Temple and Schur bounds for Cu₆ as a Möbius ladder with 3 rungs

All 6 sites are Cu²⁺ (s = 1/2). H = Σ J Sᵢ·Sⱼ over 9 bonds (model values, cm⁻¹):
J = 40 on 1–4, 1–6, 2–3, 2–5, 3–4, 3–6, 4–5, 5–6
J = 36 on 1–2
Bound E(S), the lowest energy of total spin S, and find the ground state's spin.

Bounds are rounded outwards (lower ones down, upper ones up), and the squared elements w and the terms of Schur's sum are rounded up. Errors and differences come from the printed numbers.

With S(…) summing spins, H is H₀ = 40 S(1,3,5)·S(2,4,6) plus V = −4 S₁·S₂. If S(1,5), S(1,3,5), S(2,6) and S(2,4,6) have spins a, b, c and d, H₀ has Kambe's levels ε = −20 b(b+1) − 20 d(d+1) + 20 S(S+1). Also −4 S₁·S₂ ≥ −4×(1/2)×(1/2) = −1.

By Weyl, a sector's nth level is at least its nth ε − 1; ρ is this bound for n = 2. Its first Kambe state has ⟨H⟩ = η ≥ E, where each bond of V adds J × projection factors × the dot product of the groups it joins. V's squared elements w to other states follow from 6j symbols, and only nonzero ones are listed. Temple gives E ≥ η − Σw/(ρ − η) if η < ρ. The Schur complement gives E ≥ L if L < ρ and Σ w/(ε − 1 − L) ≤ η − L.

S = 0, 5 multiplets: (a, b, c, d) = (1, 3/2, 1, 3/2) at ε = −150, (0, 1/2, 0, 1/2) at −30, (0, 1/2, 1, 1/2) at −30, (1, 1/2, 0, 1/2) at −30, …
  η = −150 − 4×(1/3)×(1/3)×(−15/4) = −445/3, between −148.3333334 and −148.3333333, and ρ = −31.
  To (0, 1/2, 0, 1/2) at −30: w = 4²×1/8 = 2
  To (0, 1/2, 1, 1/2) at −30: w = 4²×1/24 < 0.666667
  To (1, 1/2, 0, 1/2) at −30: w = 4²×1/24 < 0.666667
  To (1, 1/2, 1, 1/2) at −30: w = 4²×1/72 < 0.222223
  Temple: E ≥ −148.3333334 − 3.555557/117.3333333 ≥ −148.36364.
  Schur: L = −148.36363 works, as 2/117.36363 + 0.666667/117.36363 + 0.666667/117.36363 + 0.222223/117.36363 ≤ 0.0170411 + 0.0056804 + 0.0056804 + 0.0018935 = 0.0302954 ≤ 0.0302966.

S = 1, 9 multiplets: (a, b, c, d) = (1, 3/2, 1, 3/2) at ε = −110, (0, 1/2, 1, 3/2) at −50, (1, 1/2, 1, 3/2) at −50, (1, 3/2, 0, 1/2) at −50, …
  η = −110 − 4×(1/3)×(1/3)×(−11/4) = −979/9, between −108.77778 and −108.77777, and ρ = −51.
  To (0, 1/2, 1, 3/2) at −50: w = 4²×5/108 < 0.7408
  To (1, 1/2, 1, 3/2) at −50: w = 4²×5/324 < 0.247
  To (1, 3/2, 0, 1/2) at −50: w = 4²×5/108 < 0.7408
  To (1, 3/2, 1, 1/2) at −50: w = 4²×5/324 < 0.247
  To (0, 1/2, 0, 1/2) at 10: w = 4²×5/72 < 1.112
  To (0, 1/2, 1, 1/2) at 10: w = 4²×5/216 < 0.3704
  To (1, 1/2, 0, 1/2) at 10: w = 4²×5/216 < 0.3704
  To (1, 1/2, 1, 1/2) at 10: w = 4²×5/648 < 0.1235
  Temple: E ≥ −108.77778 − 3.9519/57.77777 ≥ −108.8462.
  Schur: L = −108.8288 works, as 0.7408/57.8288 + 0.247/57.8288 + 0.7408/57.8288 + 0.247/57.8288 + 1.112/117.8288 + 0.3704/117.8288 + 0.3704/117.8288 + 0.1235/117.8288 ≤ 0.01282 + 0.00428 + 0.01282 + 0.00428 + 0.00944 + 0.00315 + 0.00315 + 0.00105 = 0.05099 ≤ 0.05102.

Diagonalization certifies −148.36329 ≤ E(0) ≤ −148.36328. Errors from that upper end, relative to η − E ≈ −148.3333333 + 148.36328 = 0.0299467, with Schur and Ritz keeping the lowest Kambe states exactly:
  Weyl: ≥ −151 (8805%)
  Temple: ≥ −148.36364 (1.2%)
  1 state: ≥ −148.36363 (1.2%), ≤ −148.3333333 (100%)
With the true second level, about −31.000, in place of ρ, Temple's formula would give −148.3333333 − 3.555557/117.3333333 ≈ −148.36364, an error of 1.2%.

For other spins Weyl gives E(2) ≥ −31 from (1, 3/2, 1, 3/2), E(3) ≥ 89 from (1, 3/2, 1, 3/2). So S = 0 is lowest, by between −108.8288 + 148.36328 = 39.53448 and −108.77777 + 148.36329 = 39.58552 cm⁻¹.